Sum-rule bounds on the Van Vleck susceptibility of H₂CGeH₂

H₂CGeH₂ has the twofold axis z pointing from C to Ge, and its two ends twisted by τ from the planar (yz) form. It has C–H = 1.09 Å, C–Ge = 1.78 Å, Ge–H′ = 1.53 Å, ∠HCGe = 122°, ∠H′GeC = 122° and τ = 0°. Ĥ is the Coulomb Hamiltonian of 8 electrons (34 more are frozen) in 8 orbitals: 4b₂² 11a₁² 5b₂² 4b₁² of Hartree–Fock (RHF) in aug-cc-pVDZ, and the 4 virtual combinations spanning their coupled response to a magnetic field along z. Its rounded integrals define a finite-basis problem, not the continuum one. Energies are in Eh, with totals counted from E(RHF) = −2115.460 Eh. The Fock levels are 4b₂ −0.576 (47% on C), 11a₁ −0.487 (41% on C), 5b₂ −0.482 (57% on H′), 4b₁ −0.305 (57% on C), v₁ 0.100, v₂ 0.238, v₃ 0.380 and v₄ 0.533. Percentages are uncertified weights of orbitals on sets of like atoms and, below, of vectors in excitations i → a of the RHF determinant (only the largest are listed).

ψ is the lowest of 480 ¹A₁ states (in C₂v). An excited state n, at ω above it, has strength s = |⟨n|L_z|ψ⟩|², with the electrons' angular momentum taken about the centre of nuclear charge. Bound ξ_zz = ½Σs/ω in atomic units, from the sums m_k = Σsωᵏ, which are expectation values in ψ, and a sharp floor under ω. Bounds are rounded outwards. Widths are taken from the printed bounds; other table entries, intermediate steps and diagnostics use unrounded values.

L_z takes ψ into 444 excited ¹A₂ states, as 53% 5b₂ → v₁, 15% 11a₁ → v₃ and 10% 4b₂ → v₄. The lowest (92% 4b₁ → v₂) has ω ≥ Δ = 0.295. Both ψ and Δ come from an untimed diagonalization, and are then verified. The sums are m₀ = 3.81047, m₁ = 1.69009, m₂ = 0.899410 and m₃ = 0.573034. Putting every ω at Δ gives Unsöld's ξ_zz ≤ ½m₀/Δ = 1.9052/0.295 ≈ 6.46. The mean is a₁ = m₁/m₀ = 0.44354, so by convexity ξ_zz ≥ 1.9052/0.44354 ≈ 4.29. With the variance b₁² = m₂/m₀ − a₁² ≈ 0.03931, the worst case is a 2×2 matrix with elements a₁, b₁ and a* that has one level at Δ. That needs a* = 0.295 + 0.03931/(0.44354 − 0.295) ≈ 0.5596, so ξ_zz ≤ 1.9052/(0.44354 − 0.03931/0.5596) ≈ 5.11. From m₃ the true element is a₂ ≈ 0.7188, and 1.9052/(0.44354 − 0.03931/0.7188) ≈ 4.899 is a lower bound again. In general the sums through m_2k fix k Lanczos steps, and ξ_zz = ½m₀/(a₁ − b₁²/(a₂ − b₂²/…)). As the derivatives of 1/ω alternate in sign, this is too low when cut off after a_k (Gauss), and too high when closed by the a* that puts a pole at Δ (Radau):
k | a_k | b_k | a* | ξ_zz ≥ | ≤ | width/middle
1 | 0.4435 | 0.1983 | 0.5596 | 4.29 | 5.11 | 17%
2 | 0.7188 | 0.2213 | 0.6027 | 4.899 | 4.990 | 1.8%
3 | 1.098 | 0.4146 | 0.6421 | 4.945 | 4.962 | 0.34%
4 | 1.366 | 0.5699 | 0.7437 | 4.9520 | 4.9559 | 0.079%
5 | 1.604 | 0.7120 | 0.8845 | 4.9534 | 4.9545 | 0.022%

The 5 steps take 1 ms. At k = 2, Gauss puts the rounded strengths 2.992 at 0.340 and 0.819 at 0.823, and Radau 2.058 at 0.295, 1.372 at 0.528 and 0.381 at 0.942. The uncertified spectrum's main lines are 0.562 at 0.295 (92% 4b₁ → v₂), 1.93 at 0.325 (83% 5b₂ → v₁) and 0.501 at 0.625 (92% 11a₁ → v₃). Radau's pole at Δ gives 70% of its bound, but the real level only 19% of ξ_zz. The upper side has 39% of the unrounded slack.

For comparison, coupled Hartree–Fock with all electrons and all of aug-cc-pVDZ gives ξ_zz = 5.75 (uncertified).

Changing C–Ge from 1.78 Å, with new orbitals:
C–Ge | Δ | m₀ | a₁ | b₁ | ξ_zz at k = 1 | at k = 5
1.50 Å | 0.337 | 3.913 | 0.4633 | 0.208 | [4.22, 4.90] | [4.84744, 4.84778]
2.10 Å | 0.252 | 3.665 | 0.4175 | 0.186 | [4.38, 5.36] | [5.0789, 5.0811]
2.40 Å | 0.226 | 3.525 | 0.3974 | 0.177 | [4.43, 5.50] | [5.1405, 5.1436]

So ξ_zz rises at each step from 1.50 Å to 2.40 Å.